Enclosing the natural occupation numbers of SbN

SbN has a bond of 1.82 Å, with z pointing from Sb to N. Ĥ is the Coulomb Hamiltonian of 10 electrons (20 more are frozen) in 9 orbitals: 5σ² 6σ² 7σ² 3π⁴ of Hartree–Fock (RHF) in def2-TZVP (whose core potential replaces a further 28 electrons, not counted in the labels), and the span of their 4 most occupied MP2 natural virtuals. Its rounded integrals define a finite-basis problem, not the continuum one. Energies are in mEh, with totals counted from E(RHF) = −293.619 Eh. The Fock levels are 5σ −1022, 6σ −622, 7σ −417, 3π −366, 4π 96, 8σ 374 and 9σ 844. Percentages are uncertified weights of vectors in excitations i → a of the RHF determinant (only the largest are listed).

ψ is the lowest of 1436 ¹A₁ states (in C₂v), and n₁ ≥ … ≥ n₉ are the eigenvalues of its spin-summed one-electron density matrix. Given sharp floors L under its energy and β under the next level, bound them from the energies E and occupations of trial states φ: configuration interaction with at most a given number of unpaired electrons, the seniority. Bounds are rounded outwards. Widths are taken from the printed bounds; other table entries, intermediate steps and diagnostics use unrounded values.

As an exception, sums of occupations come from their rounded bounds. The margin (±) from Weyl's inequality is rounded up.

The second ¹A₁ level (93% 3π → 4π), rounded down, is β = 38. A verified Cholesky factorization of Ĥ − β plus a rank-one term proves that only ψ lies below it (this step needs the whole matrix, and is not timed below). A converged Temple bound gives L ≈ −174.2591. By Eckart, the angle between φ and ψ has sin²θ ≤ (E − L)/(β − L). Half of any orbital's occupation is a probability, sin²α, and no measurement separates two states by more than their angle, so α moves by at most θ. By min–max this holds for each n_k.

Seniority 4 lies 1.8249 above L, so θ ≤ arcsin √(1.8249/212.259) ≈ 0.09286. Its n₆ = 0.1205 has α = 0.2480, so ψ's lies between 2 sin²(0.2480 − θ) and 2 sin²(0.2480 + θ), in [0.047, 0.224]. Its n₅ = 1.8853 has α = 1.3290, so ψ's lies between 2 sin²(1.3290 − θ) and 2 sin²(1.3290 + θ), in [1.784, 1.956]. Weyl's inequality with the trace distance gives only n₆ = 0.1205 ± 0.186, which does not even prove it positive. The last column divides by the uncertified true n₆ = 0.121.
φ | dimension | ms to find φ | E − L | θ ≤ | true θ (uncertified) | n₅ of φ | of ψ | n₆ of φ | of ψ | width/n₆
RHF | 1 | <0.1 | 174 | 1.14 | 0.38 | 2 | [0.358, 2] | 0 | [0, 1.642] | 14
seniority 0 | 126 | 0.8 | 78.0 | 0.652 | 0.30 | 1.8548 | [0.726, 2] | 0.1486 | [0, 1.281] | 11
seniority 2 | 546 | 14 | 65.0 | 0.587 | 0.29 | 1.8535 | [0.850, 2] | 0.1510 | [0, 1.158] | 9.6
seniority 4 | 1066 | 110 | 1.82 | 0.0929 | 0.029 | 1.8853 | [1.784, 1.956] | 0.1205 | [0.047, 0.224] | 1.5
seniority 6 | 1366 | 230 | 0.647 | 0.0553 | 0.017 | 1.8847 | [1.827, 1.931] | 0.1211 | [0.073, 0.180] | 0.88

With seniority 6's θ ≤ 0.0553:
occupation | φ's natural orbital | in φ | α | in ψ
n₁ | 45% 5σ | 1.9938 | 1.5153 | [1.975, 2]
n₂ | 55% 6σ | 1.9808 | 1.4726 | [1.953, 1.997]
n₃ | 86% 7σ | 1.9546 | 1.4196 | [1.915, 1.982]
n₄, n₅ | 100% 3π | 1.8847 | 1.3284 | [1.827, 1.931]
n₆, n₇ | 100% 4π | 0.1211 | 0.2486 | [0.073, 0.180]
n₈ | 96% 8σ | 0.0473 | 0.1544 | [0.019, 0.087]
n₉ | 96% 9σ | 0.0118 | 0.0769 | [0.0009, 0.0348]

The weak occupations, from n₆ on, add up to [0.16, 0.49], while 10 less the others gives [0.15, 0.51]. Between 0.02 and 1.98, a common rule for choosing active orbitals, lie n₄ to n₇, and n₁, n₂, n₃, n₈ and n₉ remain undecided. Lowering L by 0.1 would widen n₆ to [0.070, 0.184], by 1 to [0.051, 0.219] and by 10 to [0.001, 0.410].

Varying Sb–N, with new orbitals, seniority 6 gives:
Sb–N | E − L | β − L | θ ≤ | n₅ of φ | of ψ | n₆ of φ | of ψ
1.60 Å | 0.591 | 275 | 0.0464 | 1.9216 (3π) | [1.881, 1.954] | 0.0836 (4π) | [0.050, 0.125]
1.82 Å | 0.647 | 212 | 0.0553 | 1.8847 (3π) | [1.827, 1.931] | 0.1211 (4π) | [0.073, 0.180]
2.10 Å | 0.727 | 159 | 0.0678 | 1.8026 (3π) | [1.714, 1.876] | 0.2031 (4π) | [0.128, 0.292]
2.50 Å | 0.824 | 119 | 0.0835 | 1.5518 (3π) | [1.405, 1.683] | 0.4516 (4π) | [0.320, 0.599]
2.90 Å | 0.547 | 95 | 0.0760 | 1.3200 (3π) | [1.172, 1.460] | 0.6820 (4π) | [0.542, 0.830]